Which orbitals need the T2′ condition: CrO₄²⁻ with its Cr–O5 bond stretched to 1.85 Å (singlet), in the valence orbitals of 6-31G

CrO₄²⁻, tetrahedral at the metal, with its Cr–O5 bond stretched from 1.65 to 1.85 Å. Its nuclei are fixed at these points, in Å:
Cr 0 0.029 0
O2 −0.778 0.579 1.347
O3 −0.778 0.579 −1.347
O4 1.556 0.579 0
O5 0 −1.821 0
We keep 32 electrons in 22 localized RHF/6-31G valence orbitals, freeze 26 core electrons and leave out everything beyond the span of the intrinsic atomic orbitals (built on a minimal ANO-RCC basis, with no 4p shell on Cr). Filled in Hartree–Fock: 1 = σ(Cr–O2), 2 = σ(Cr–O3), 3 = σ(Cr–O4), 4 = σ(Cr–O5), 5 = s(O2), 6 = p(O2), 7 = p′(O2), 8 = s(O3), 9 = p(O3), 10 = p′(O3), 11 = s(O4), 12 = pz(O4), 13 = p(O4), 14 = s(O5), 15 = px(O5), 16 = pz(O5). Empty: 17 = d(Cr), 18 = d′(Cr), 19 = s(Cr), 20 = σ*(O2–Cr–O4), 21 = σ*(O3–Cr–O4), 22 = σ*(Cr–O5).

H is the Hamiltonian in these orbitals, defined by its integrals rounded to doubles, and E₀ is its lowest singlet energy, in this finite basis and not the continuum. Energies are in millihartree, measured from the Hartree–Fock energy, rounded to −1342.16449 hartree. Hartree–Fock means the solution that our iterations reach, which need not be the lowest. Bounds are proved, rounding errors included, and other numbers are only computed. The bounds are rounded outwards, and the windows between them come from the printed numbers, as do percentages. A solve can stop short of its optimum, usually by under 0.1 millihartree, so two solves of the same program can differ slightly.

A lower bound L comes from a semidefinite program that writes H − L as a sum of squares, plus terms that vanish at this electron number and spin. The P, Q and G conditions supply the squares O†O in which O is a sum of terms a_p a_q (P), of terms a†_p a†_q (Q), or of terms a†_p a_q and a constant (G). The T2′ condition supplies (C + u)†(C + u) + (C + v)(C + v)†, whose three-body parts cancel. Here C is a sum of cubic terms a†_p a_q a_r, and u and v are sums of single annihilators. We use the doublet part of T2′, in which C has spin ½ and is a sum of terms E_pq a_r, where E_pq = a†_p↑ a_q↑ + a†_p↓ a_q↓. The dual program minimizes the energy over one- and two-electron density matrices that give the vanishing terms a zero mean and no allowed square a negative one. No real state need have these relaxed density matrices. A square's mean is a quadratic form in its coefficients, so each condition says that this form's matrix has no negative eigenvalue. To write it, we normal-order the terms with respect to Hartree–Fock, and count distinct products of spin-orbital operators as orthonormal.

An upper bound comes from a trial state, for which we try two or more choices of orbitals and starting point, suggested by a rough solve with T2′, and keep the most promising. Apart from the bound, we compute the state's second-order perturbation correction, from a random sample of its terms if there are too many to sum.

A selected-CI trial state of about 1.6 million determinants in localized orbitals gives E₀ ≤ −431.2, and second-order perturbation theory would lower its energy by 10.0. P, Q and G give E₀ ≥ −510.4, so the window between the bounds is 79.2 wide.

The whole T2′ matrix has rows for 22³ = 10648 index triples pqr. It gives E₀ ≥ −454.2, a window of 23.0. To see which orbitals it needs, we now allow only the triples with at least two indices in a set A, and let u and v range over all orbitals. Each round tries adding each group of orbitals to A, and also loosening the rule so that a triple needs one index fewer in A, and keeps the change that gains most per new triple. Where two tries are the same up to symmetry, we may solve just one. We stop once we have 94% of the whole matrix's gain or 70% of its triples, or when only one group is left. A group's change in occupation is the sum of |occupation − Hartree–Fock occupation| over its orbitals.
group | orbitals | change in occupation in the trial state | in the relaxed density matrices of P, Q and G
σ(Cr–O2) | 1 | 0.062 | 0.084
σ(Cr–O3) | 2 | 0.062 | 0.084
σ(Cr–O4) | 3 | 0.062 | 0.084
σ(Cr–O5) | 4, 22 | 0.317 | 0.392
filled(O2) | 5–7 | 0.113 | 0.173
filled(O3) | 8–10 | 0.113 | 0.173
filled(O4) | 11–13 | 0.115 | 0.174
filled(O5) | 14–16 | 0.125 | 0.209
empty(Cr) | 17–19 | 0.338 | 0.613
σ(O2–Cr–O4) | 20 | 0.126 | 0.154
σ(O3–Cr–O4) | 21 | 0.126 | 0.154

Before trying a change, we find the lowest and the fifth-lowest eigenvalue of the enlarged T2′ matrix at the present relaxed density matrices, in thousandths. A negative eigenvalue is a violation, and any above −0.05 is shown as 0. We also find the excess pair energy: how much lower the relaxed density matrices put the mean of H's double excitations ij → ab, from occupied to empty orbitals, than the trial state does. It counts the excitations whose four indices would contain an allowed triple for the first time. We leave it out where it is negligible for every change, and altogether if the relaxed one-electron density matrix, with either none or all of the triples, is far from the trial state's.

Round 1, with A empty.
change | new triples | lowest eigenvalue | fifth | excess pair energy
σ(Cr–O2) | 64 | 0 | 0 | 3.1
σ(Cr–O3) | 64 | 0 | 0 | 3.1
σ(Cr–O4) | 64 | 0 | 0 | 3.3
σ(Cr–O5) | 248 | −4.0 | 0 | 12.8
filled(O2) | 540 | 0 | 0 | 7.7
filled(O3) | 540 | 0 | 0 | 7.7
filled(O4) | 540 | 0 | 0 | 7.5
filled(O5) | 540 | 0 | 0 | 3.8
empty(Cr) | 540 | −6.5 | −3.5 | 11.7
σ(O2–Cr–O4) | 64 | 0 | 0 | 5.9
σ(O3–Cr–O4) | 64 | 0 | 0 | 5.9
Gains (here and below, from the unrounded bounds), largest first: empty(Cr) 0.12, σ(Cr–O5) 0.03, σ(Cr–O2) 0.00, σ(Cr–O3) 0.00, σ(Cr–O4) 0.00, filled(O2) 0.00, filled(O3) 0.00, filled(O4) 0.00, filled(O5) 0.00, σ(O2–Cr–O4) 0.00, σ(O3–Cr–O4) 0.00.
We add empty(Cr), which allows 3³ + 3·3²·19 = 540 triples and gives E₀ ≥ −510.3, a window of 79.1.

Round 2, with A = {17–19}.
change | new triples | lowest eigenvalue | fifth | excess pair energy
σ(Cr–O2) | 388 | −5.0 | −2.1 | 7.8
σ(Cr–O3) | 388 | −5.0 | −2.1 | 7.8
σ(Cr–O4) | 388 | −5.0 | −2.1 | 7.9
σ(Cr–O5) | 860 | −16.5 | −9.1 | 20.6
filled(O2) | 1404 | −6.9 | −5.7 | 11.3
filled(O3) | 1404 | −6.8 | −5.7 | 11.3
filled(O4) | 1404 | −6.9 | −5.7 | 10.9
filled(O5) | 1404 | −5.7 | −3.8 | 8.2
σ(O2–Cr–O4) | 388 | −8.7 | −4.5 | 17.5
σ(O3–Cr–O4) | 388 | −8.7 | −4.5 | 17.5
looser rule | 3249 | −42.5 | −23.6 | 36.5
Gains, largest first: looser rule 15.7, σ(Cr–O5) 2.2, filled(O4) 0.95, filled(O2) 0.94, filled(O3) 0.94, σ(O2–Cr–O4) 0.63, σ(O3–Cr–O4) 0.63, filled(O5) 0.61, σ(Cr–O4) 0.28, σ(Cr–O2) 0.27, σ(Cr–O3) 0.27.
We loosen the rule to at least one index in A, which allows 22³ − 19³ = 3789 triples and gives E₀ ≥ −494.6, a window of 63.4.

Round 3, with A = {17–19}.
change | new triples | lowest eigenvalue | fifth | excess pair energy
σ(Cr–O2) | 1027 | −11.4 | −6.0 | 7.2
σ(Cr–O3) | 1027 | −11.4 | −6.0 | 7.2
σ(Cr–O4) | 1027 | −11.4 | −6.0 | 7.7
σ(Cr–O5) | 1946 | −29.6 | −12.7 | 15.3
filled(O2) | 2763 | −10.0 | −7.5 | 6.3
filled(O3) | 2763 | −9.9 | −7.5 | 6.3
filled(O4) | 2763 | −9.9 | −7.5 | 6.5
filled(O5) | 2763 | −9.2 | −7.4 | 4.2
σ(O2–Cr–O4) | 1027 | −17.1 | −7.9 | 18.4
σ(O3–Cr–O4) | 1027 | −17.1 | −7.9 | 18.4
Gains, largest first: σ(Cr–O5) 16.5, σ(O2–Cr–O4) 12.1, σ(O3–Cr–O4) 12.1, filled(O2) 8.5, filled(O3) 8.5, filled(O4) 8.5, filled(O5) 7.7, σ(Cr–O2) 5.9, σ(Cr–O3) 5.9, σ(Cr–O4) 5.9.
We add σ(O2–Cr–O4), which allows 22³ − 18³ = 4816 triples and gives E₀ ≥ −482.5, a window of 51.3.

Round 4, with A = {17–20}.
change | new triples | lowest eigenvalue | fifth | excess pair energy
σ(Cr–O2) | 919 | −6.0 | −3.6 | 1.2
σ(Cr–O3) | 919 | −9.1 | −4.8 | 4.4
σ(Cr–O4) | 919 | −7.8 | −4.4 | 3.3
σ(Cr–O5) | 1736 | −25.4 | −9.9 | 9.7
filled(O2) | 2457 | −8.3 | −6.2 | 2.4
filled(O3) | 2457 | −8.2 | −5.9 | 2.8
filled(O4) | 2457 | −8.1 | −6.0 | 2.8
filled(O5) | 2457 | −7.6 | −5.9 | 2.0
σ(O3–Cr–O4) | 919 | −15.2 | −6.6 | 11.8
Gains, largest first: σ(Cr–O5) 14.3, σ(O3–Cr–O4) 11.3, filled(O3) 6.5, filled(O5) 6.5, filled(O2) 6.4, filled(O4) 6.4, σ(Cr–O3) 5.2, σ(Cr–O4) 4.4, σ(Cr–O2) 3.4.
We add σ(O3–Cr–O4), which allows 22³ − 17³ = 5735 triples and gives E₀ ≥ −471.2, a window of 40.0.

Round 5, with A = {17–21}.
change | new triples | lowest eigenvalue | fifth | excess pair energy
σ(Cr–O2) | 817 | −4.5 | −2.3 | 0.4
σ(Cr–O3) | 817 | −4.5 | −2.3 | 0.4
σ(Cr–O4) | 817 | −4.7 | −2.3 | 0.5
σ(Cr–O5) | 1538 | −19.8 | −7.5 | 3.6
filled(O2) | 2169 | −6.9 | −4.3 | 0.6
filled(O3) | 2169 | −6.9 | −4.3 | 0.6
filled(O4) | 2169 | −6.8 | −4.3 | 0.6
filled(O5) | 2169 | −6.5 | −4.7 | 0.3
Gains, largest first: σ(Cr–O5) 11.7, filled(O5) 5.1, filled(O2) 4.2, filled(O3) 4.2, filled(O4) 4.2, σ(Cr–O4) 2.3, σ(Cr–O2) 2.2, σ(Cr–O3) 2.2.
We add σ(Cr–O5), which allows 22³ − 15³ = 7273 triples and gives E₀ ≥ −459.5, a window of 28.3.

Round 6, with A = {4, 17–22}.
change | new triples | lowest eigenvalue | fifth
σ(Cr–O2) | 631 | −1.8 | −1.0
σ(Cr–O3) | 631 | −1.8 | −1.0
σ(Cr–O4) | 631 | −1.8 | −1.0
filled(O2) | 1647 | −2.1 | −1.6
filled(O3) | 1647 | −2.1 | −1.6
filled(O4) | 1647 | −2.1 | −1.6
filled(O5) | 1647 | −1.7 | −1.2
Gains, largest first: filled(O2) 1.9, filled(O3) 1.9, filled(O4) 1.9, filled(O5) 1.4, σ(Cr–O2) 0.98, σ(Cr–O3) 0.98, σ(Cr–O4) 0.97.
We add σ(Cr–O2), which allows 22³ − 14³ = 7904 triples and gives E₀ ≥ −458.5, a window of 27.3.

So 74% of the triples gain 51.9 of the possible 56.2, or 92%.